The ground-state spin of Ni₈Mn as a centred wheel with 8 spokes

Sites 1…8 are Ni²⁺ (s = 1); site 9 is Mn²⁺ (s = 5/2). H = Σ J Sᵢ·Sⱼ over 16 bonds (model values, cm⁻¹):
J = 10 on 1–2, 1–8, 2–3, 3–4, 4–5, 5–6, 6–7, 7–8
J = 2 on 1–9, 2–9, 3–9, 4–9, 5–9, 6–9, 7–9, 8–9
Without diagonalizing, which total spin from 1/2 to 21/2 has the least energy E(S)? M is the total Sᶻ.

Bounds are rounded outwards (lower ones down, upper ones up). Differences and the percentage come from the printed bounds.

Lieb–Mattis fails on the loop 1–2–9–1, with its 3 antiferromagnetic bonds. A best collinear state turns 2, 4, 6, 8 down and frustrates 1–9, 3–9, 5–9, 7–9, for an energy −120 + 2×20 = −80 and |M| = 5/2.

S(A) sums the spins on the sites A, and a ⊗ b → c gives the sizes of two spins and of their sum. In a coupled state Sᵢ acts as gᵢS(A) (projection theorem), with g = 1 at first. Joining A to B adds the energy K times the product S(A)·S(B), where K = Σ J gᵢgⱼ over the bonds between them:
  Align S(3,5) to 2: g = 1/2.
  Align S(6,8) to 2: g = 1/2.
  S(3,5) with S₄, 2 ⊗ 1 → 1: product (2 − 6 − 2)/2 = −3, K = 2×10×(1/2) = 10, energy −30; g scales by (6 − 3)/2 = 3/2 and −1/2.
  S₁ with S(3,4,5), 1 ⊗ 1 → 2: product (6 − 2 − 2)/2 = 1, K = 0, energy 0; g scales by 1/2 and 1/2.
  S(6,8) with S₇, 2 ⊗ 1 → 1: product (2 − 6 − 2)/2 = −3, K = 2×10×(1/2) = 10, energy −30; g scales by (6 − 3)/2 = 3/2 and −1/2.
  S(1,3,4,5) with S₂, 2 ⊗ 1 → 1: product (2 − 6 − 2)/2 = −3, K = 10×(1/2) + 10×(3/8) = 8.75, energy −26.25; g scales by (6 − 3)/2 = 3/2 and −1/2.
  S(1…5) with S(6,7,8), 1 ⊗ 1 → 0: product (0 − 2 − 2)/2 = −2, K = 10×(3/4)×(3/4) + 10×(9/16)×(3/4) = 315/32, energy −19.6875.
So min E ≤ −2×30 − 26.25 − 19.6875 = −105.9375, with S = 5/2 carried by S₉. A matrix-product state certifies E(3/2) ≤ −114.43. Any sector with a lower bound above that is out.

Split H − 24M into solvable pieces and their symmetry images, whose minima add up to a lower bound. M′ is a piece's own M:
  9 S₁·S₂ − 9M′ is least at 1 ⊗ 1 → 0: 9×(−2) − 9×0 = −18; likewise S₁·S₈, S₂·S₃, S₃·S₄, S₄·S₅, S₅·S₆, S₆·S₇ and S₇·S₈
  0.5 S(1,2,9)² − 3M′ is least at spin 5/2: 0.5×8.75 − 3×(5/2) = −3.125 [8 images]
Bonds in several pieces get their full J: 9 + 1 = 10 on 1–2; 2×1 = 2 on 1–9 (and bonds equivalent by symmetry). The pieces' fields total 2×9 + 2×3 = 24 on 1…8; 8×3 = 24 on 9. Subtract the squares' s(s+1) terms, 51. The sum is −8×18 − 8×3.125 − 51 = −220, so at M = S, E(S) ≥ −220 + 24S. That reaches −114.43 at S ≈ 4.40, and excludes S ≥ 9/2.

A moment bound minimizes ⟨H⟩ requiring only ⟨O†O⟩ ≥ 0 for spin polynomials O of a given degree (at degree 3, scalars and vectors on connected sites), and that S² acts as S(S+1) in the moments used. Optimality adds two facts about a sector's lowest state: ⟨[H, Sᵢ·Sⱼ×Sₖ]⟩ = 0, and ⟨[O, [H, O]]⟩ ≥ 0 for O = Σ c Sᵢ·Sⱼ. Certified bounds on E(S) (costs are for S = 3/2), with a dash where one wasn't run:
S | multiplets | degree 1 (5 moments, <0.1 s) ≥ | degree 2 (64, <0.1 s) ≥ | + optimality (64, <0.1 s) ≥ | + degree 3 (318, 0.7 s) ≥ | trial ≤
1/2 | 518 | −161.44 | −112.60 | −111.90 | −111.90 | −109.96
3/2 | 904 | −163.44 | −116.32 | −115.92 | −114.86 | −114.43
5/2 | 1071 | −160.01 | −114.50 | −114.11 | −113.58 | −113.36
7/2 | 1008 | −151.47 | −104.33 | – | – | –
At S = 1/2 the degree 3 minimization didn't converge, so the previous column's bound is repeated.
The spins not listed are already excluded.

Degree 1 removes none; degree 2 removes S = 1/2 and 7/2; optimality removes S = 5/2. E(3/2) is enclosed to 0.43 cm⁻¹ (0.38% of 114.43). So the ground state has S = 3/2, and not the collinear 5/2. The lowest level of another spin lies between −113.58 + 114.43 = 0.85 and −113.36 + 114.86 = 1.5 cm⁻¹ higher.

Uncertified mean ⟨Sᶻᵢ⟩ at M = S = 3/2 in the last relaxation (trial state in brackets): −0.07 (−0.07) on {1…8}, 2.10 (2.10) on {9}. Over all sites they add up to M, apart from rounding.